Boundary terms in a cluster bound for the Hubbard model on a branched chain with four sites per cell at n = 1

Spin-½ electrons move on an infinite one-dimensional lattice with sites A, B, C and D in each cell. Each cell's bonds, with the far end's cell offset in brackets, are of three types:
  α: A–C
  β: B–D
  γ: C–D, B–C(1)
Coordination numbers are 1 for A, 2 for B and D, and 3 for C.

  H = −Σ_bonds t T_ij + Σ_sites (U/2) q_i²,

with T_ij = Σ_σ (c†_iσ c_jσ + h.c.) and q_i = n_i − 1. Here t = 1 and U = 5. There is n = 1 electron per site, and e is the ground-state energy per site.

Take the cluster B0 D0 A1 C1 D1, with sites numbered 1 to 5 in that order. Sites are named by position, so B1 is site B of cell 1. Which equalities between the means of equivalent operators raise its lower bound on e most, starting from equal weights?

Bounds are rounded outwards (lower ones down, upper ones up). Gaps and percentages come from the printed numbers.

Averaging a ground state over the lattice's symmetries keeps its energy and gives equivalent terms equal means. The equivalent sites are B ~ D. So if a cluster operator h has the same total coefficient, for each type of term, as one cell of H, then 4e = ⟨h⟩, which is at least the lowest level λ of h over all sectors of particle number and Sᶻ. Particle–hole symmetry makes a chemical potential unnecessary. A cluster's means refer to the lowest state of h, or to a mixture if there are several. The cluster has the bonds α 34, β 12, γ 14 45. Equal weights give
  h = −(T_12 + T_14 + T_34 + T_45) + 2.5(q_3² + q_4²) + (5/3)(q_1² + q_2² + q_5²),
and e ≥ −0.5867. The largest sector has 100 states. Some of the means that should agree are (uncertified)
  q_1² 0.219, q_2² 0.180, q_5² 0.123;
  T_14 0.616, T_45 1.068.

Upper bounds come from trial states. Uncorrelated sites, filled at random so as to minimize just the on-site terms, have energy 0. A Hartree–Fock state in a doubled cell (local spins up to 0.46, hardly any net spin) gives e ≤ −0.3801. Matrix-product states of bond dimension 16 and 40 give e ≤ −0.4786 and −0.4790. A gap is the distance from a lower bound to −0.4790, relative to the energy 0.4790 gained over the uncorrelated sites.

If operators F and G are equivalent in the lattice, a multiple of F − G may be added to h, and the best one forces ⟨F⟩ = ⟨G⟩. We write S_i for the spin at i, X_ij = Σ_σ (c†_iσ c_jσ + h.c.)(n_i,−σ − ½), Y_ij = Σ_σ (c†_iσ c_jσ + h.c.)(n_i,−σ − n_j,−σ)² and S_ij = ½ c†_i σ c_j + h.c. (σ being the Pauli matrices). For the five types of operator whose means disagree most, among simple ones on up to three orbitals, imposing just the most violated relation gives
  Y_45 − Y_14, with mean 0.511: e ≥ −0.5743;
  T_45 − T_14, with mean 0.452: e ≥ −0.5769;
  S_1·S_4 − S_4·S_5, with mean 0.277: e ≥ −0.5723;
  q_1² T_45 − q_5² T_14, with mean 0.147: e ≥ −0.5637;
  S_3·S_5 − S_1·S_3, with mean 0.128: e ≥ −0.5708.
Each step below makes such trials and keeps the best, reoptimizing all coefficients. An arrow is a translation, and ~ another symmetry.
step | F | G | their sites | ⟨F⟩, ⟨G⟩ before | both after | lower bound | its rise as a share of the starting gap
1 | q_1² T_45 | q_5² T_14 | B0 C1 D1 ~ D1 B0 C1 | 0.223, 0.076 | 0.128 | −0.5637 | 21%
2 | S_3·S_5 | S_1·S_3 | A1 D1 ~ B0 A1 | 0.195, 0.065 | 0.144 | −0.5524 | 10%
3 | q_1² T_34 | q_5² T_34 | B0 A1 C1 ~ D1 A1 C1 | 0.176, 0.064 | 0.100 | −0.5464 | 5.6%
4 | Y_45 | Y_14 | C1 D1 ~ B0 C1 | 1.084, 0.458 | 0.653 | −0.5365 | 9.2%
5 | q_1² | q_2² | B0 ~ D0 | 0.179, 0.119 | 0.168 | −0.5226 | 13%
6 | q_5² S_3·S_4 | q_1² S_3·S_4 | D1 A1 C1 ~ B0 A1 C1 | −0.011, −0.062 | −0.035 | −0.5134 | 8.5%
7 | q_5² S_1·S_4 | q_1² S_4·S_5 | D1 B0 C1 ~ B0 C1 D1 | −0.028, −0.043 | −0.033 | −0.5120 | 1.3%
8 | S_4·S_13 | S_4·S_35 | C1 B0 A1 ~ C1 A1 D1 | −0.126, −0.158 | −0.140 | −0.5115 | 0.5%
9 | X_35 | X_31 | A1 D1 ~ A1 B0 | 0.060, 0.044 | 0.050 | −0.5111 | 0.4%

At step 5 the largest mismatch, 0.079 between S_4·S_13 and S_4·S_35, would have gained 0.0026, against 0.0139 for the one kept. Steps 1, 2, 3, 4, 6, 7, 8 and 9 bring in operators that h did not contain. Rounded to three decimals, the final certificate adds to h
  0.223(q_1² T_45 − q_5² T_14) + 0.356(S_3·S_5 − S_1·S_3) + 0.29(q_1² T_34 − q_5² T_34) + 0.18(Y_45 − Y_14) + 1.467(q_1² − q_2²) + 1.384(q_5² S_3·S_4 − q_1² S_3·S_4) + 0.685(q_5² S_1·S_4 − q_1² S_4·S_5) + 0.205(S_4·S_13 − S_4·S_35) + 0.214(X_35 − X_31).
With 0, 1, 2, … electrons the lowest levels are about 10.00, 5.52, 1.42, −1.33, −2.044, −2.044, −2.044, −1.33, 1.42, 5.52, 10.00. The proved minimum gives e ≥ −2.0442/4 ≥ −0.5111.

Optimizing the weights of H's terms imposes 3 relations and gives −0.5216. Whole families, with P_ij = c†_i↑ c†_i↓ c_j↓ c_j↑ + h.c. and R_kij = c†_k↑ c†_k↓ (c_i↓ c_j↑ + c_j↓ c_i↑) + h.c., add to that:
family | more relations | lower bound | share of that gap closed
+ q_k² S_i·S_j | 5 | −0.5121 | 22%
+ S_i·S_j | 2 | −0.5155 | 14%
+ X_ij | 3 | −0.5161 | 13%
+ P_ij | 2 | −0.5188 | 6.6%
+ q_i q_j | 2 | −0.5191 | 5.9%
+ S_k·S_ij | 2 | −0.5204 | 2.8%
+ q_k² T_ij | 3 | −0.5206 | 2.3%
+ q_i² q_j² | 2 | −0.5210 | 1.4%
+ R_kij | 2 | −0.5213 | 0.7%
+ q_k T_ij | 2 | −0.5213 | 0.7%
+ Y_ij | 1 | −0.5214 | 0.5%
+ the families on up to two orbitals together | 12 | −0.5117 | 23%
+ the families on up to three orbitals together | 26 | −0.5104 | 26%
The first eight families' largest mismatches at the optimized weights are q_5² S_3·S_4 −0.014 against q_1² S_3·S_4 −0.044; S_3·S_5 0.176 against S_1·S_3 0.117; X_53 0.110 against X_13 0.044; P_13 −0.004 against P_35 −0.014; q_1 q_3 −0.004 against q_3 q_5 −0.014; S_1·S_35 0.008 against S_5·S_13 −0.023; q_1² T_34 0.138 against q_5² T_34 0.110; q_4² q_5² 0.082 against q_1² q_4² 0.076.
The last row took 0.4 s from a warm start, and the nine chosen relations reach 99.1% of its gain over their starting point.

The gap 0.0314 of the best bound splits among the terms of H by the difference of their uncertified means:
term | coefficient per site | mean in the bound | in the best trial state | part of the gap
q_i² on A | 0.625 | 0.094 | 0.103 | 0.006
q_i² on B and D | 1.25 | 0.170 | 0.150 | −0.025
q_i² on C | 0.625 | 0.213 | 0.186 | −0.017
T_ij on α bonds | −0.25 | 0.922 | 1.066 | −0.036
T_ij on β bonds | −0.25 | 1.167 | 1.092 | 0.019
T_ij on γ bonds | −0.5 | 0.785 | 0.617 | 0.084

Result: −0.5104 ≤ e ≤ −0.4790, a gap of 6.6%. The lower bound comes from adding the families on up to three orbitals together, by a separate certificate that is not shown. The best mean-field energy found, −0.3801, is too high by 0.0989 to 0.1303.